Consistent marginals for the spin-(1, 3/2) Heisenberg chain with biquadratic exchange

Each cell n ∈ ℤ has spins aₙ and bₙ of lengths 1 and 3/2 (ħ = 1), and

H = Σₙ [aₙ·bₙ + bₙ·aₙ₊₁ + 0.2 [(aₙ·bₙ)² + (bₙ·aₙ₊₁)²]].

Bound the ground-state energy per cell, e, by requiring a cluster's density matrix to look translation invariant.

Gaps and percentages come from the printed, rounded numbers, unless stated otherwise.

On the consecutive sites b₁, a₂, b₂, a₃, b₃ (written b₁…b₃), sharing each term equally among its copies gives

K = (1/2) (a₂·b₂ + a₃·b₃ + b₁·a₂ + b₂·a₃) + (1/10) [(a₂·b₂)² + (a₃·b₃)² + (b₁·a₂)² + (b₂·a₃)²],

whose translates add up to H. The lowest sectors of K begin at −1.974 for total spin ½ (15 multiplets), −2.057 for 3/2 (24) and −2.14306 for 5/2 (24). So e ≥ −2.14306 (bounds are verified and rounded outwards). Averaged over translations, the true state has the same reduced density matrix (marginal) on b₁a₂b₂ and b₂a₃b₃, and minimizing ⟨K⟩ under that condition raises the bound to −2.14112. To see what matters, each row below requires one more operator to have the same mean on all its copies in the cluster. Each was picked for its gain and simplicity, from up to 13 tried at that step.

operator | copies' means in the previous optimal density matrix | e ≥ | part of the full gain so far | lost if only this row is dropped (from unrounded values)
aₙ·bₙ | −1.898, −1.964 | −2.14180 | 65% | 5%
bₙ·aₙ₊₁ | −1.938, −1.917 | −2.14157 | 77% | 0.7%
{aₙ₊₁·bₙ, bₙ·bₙ₊₁} (anticommutator) | −8.094, −8.076 | −2.14156 | 77% | 16%
(aₙ·bₙ)² | 4.284, 4.279 | −2.14135 | 88% | 10%
bₙ·bₙ₊₁ | 1.959, 1.962 | −2.14124 | 94% | 6%
(bₙ·aₙ₊₁)² | 4.279, 4.281 | −2.14122 | 95% | 2%
(bₙ·bₙ₊₁)² | 4.790, 4.794 | −2.14120 | 96% | 1%

The multipliers of these conditions add terms that cancel between translates. Rounded, they give the certificate

K′ = 0.731 a₂·b₂ + 0.269 a₃·b₃ + 0.423 b₁·a₂ + 0.577 b₂·a₃ + 0.178 (a₂·b₂)² + 0.022 (a₃·b₃)² + 0.072 (b₁·a₂)² + 0.128 (b₂·a₃)² − 0.025 {a₂·b₁, b₁·b₂} + 0.025 {a₃·b₂, b₂·b₃} − 0.086 b₁·b₂ + 0.086 b₂·b₃ − 0.01 (b₁·b₂)² + 0.01 (b₂·b₃)².

The lowest sectors of K′ begin at −1.978 for total spin ½, −2.060 for 3/2 and −2.141193 for 5/2. So e ≥ −2.14120. The full −2.14112 uses all the conditions, in a separate certificate.

Matrix-product states of bond dimension χ give e ≤ −2.103 (χ = 2), −2.1133 (χ = 4) and −2.1162 (χ = 8 to 32). The best product state found has −1.5000, so the correlation energy is about 0.6162. The table's three lower bounds impose no condition, equal means for the terms of H, and equal marginals. The gap from the third to −2.1162 is given relative to the correlation energy.

best cluster tried of each length | states | no condition | terms of H | marginals | gap | time
b₁a₂b₂ | 48 | −2.171 | −2.171 | −2.171 | 8.9% | 0.03 s
a₁…b₂ | 144 | −2.211 | −2.164 | −2.164 | 7.8% | 0.07 s
b₁…b₃ | 576 | −2.14306 | −2.14151 | −2.14112 | 4.0% | 0.2 s
a₁…b₃ | 1728 | −2.176 | −2.139 | −2.127 | 1.8% | 0.3 s
b₁…b₄ | 6912 | −2.135 | −2.131 | −2.1195 | 0.54% | 6 s

Hence −2.1195 ≤ e ≤ −2.1162. The lower bound comes from the marginals on b₁…b₄, by a separate certificate that is not printed. On b₁…b₄, operators outside H close 78% of the gap left at −2.131.

uncertified mean | optimum on 5 spins | on 7 | trial state
aₙ·bₙ | −1.926 | −1.898 | −1.891
bₙ·aₙ₊₁ | −1.926 | −1.898 | −1.891
(aₙ·bₙ)² | 4.280 | 4.191 | 4.166
(bₙ·aₙ₊₁)² | 4.280 | 4.191 | 4.166
{aₙ₊₁·bₙ, bₙ·bₙ₊₁} | −8.077 | −7.556 | −7.422
bₙ·bₙ₊₁ | 1.960 | 1.817 | 1.776
(bₙ·bₙ₊₁)² | 4.792 | 4.653 | 4.614

The optimum has entropy 2.59 bits on b₁…b₃ but 2.68 on b₁a₂b₂, a drop that no translation-invariant state can have. On b₁…b₄ the drop is 0.079 bits.

With coefficient g on O = (aₙ·bₙ)² + (bₙ·aₙ₊₁)², equal marginals within a₁…b₃ and freshly optimized trial states with χ ≤ 16 give:

g | e ≥ | e ≤ | product state | gap | ⟨O⟩ at the optimum | in the trial state
0.1 | −2.998 | −2.972 | −2.250 | 3.6% | 8.891 | 8.756
0.2 | −2.127 | −2.1162 | −1.5000 | 1.8% | 8.476 | 8.333
0.3 | −1.3610 | −1.3577 | −0.7500 | 0.54% | 4.688 | 4.917
0.4 | −0.918 | −0.893 | 0.000 | 2.8% | 4.219 | 4.403
0.6 | −0.134 | −0.083 | 1.500 | 3.2% | 3.674 | 3.762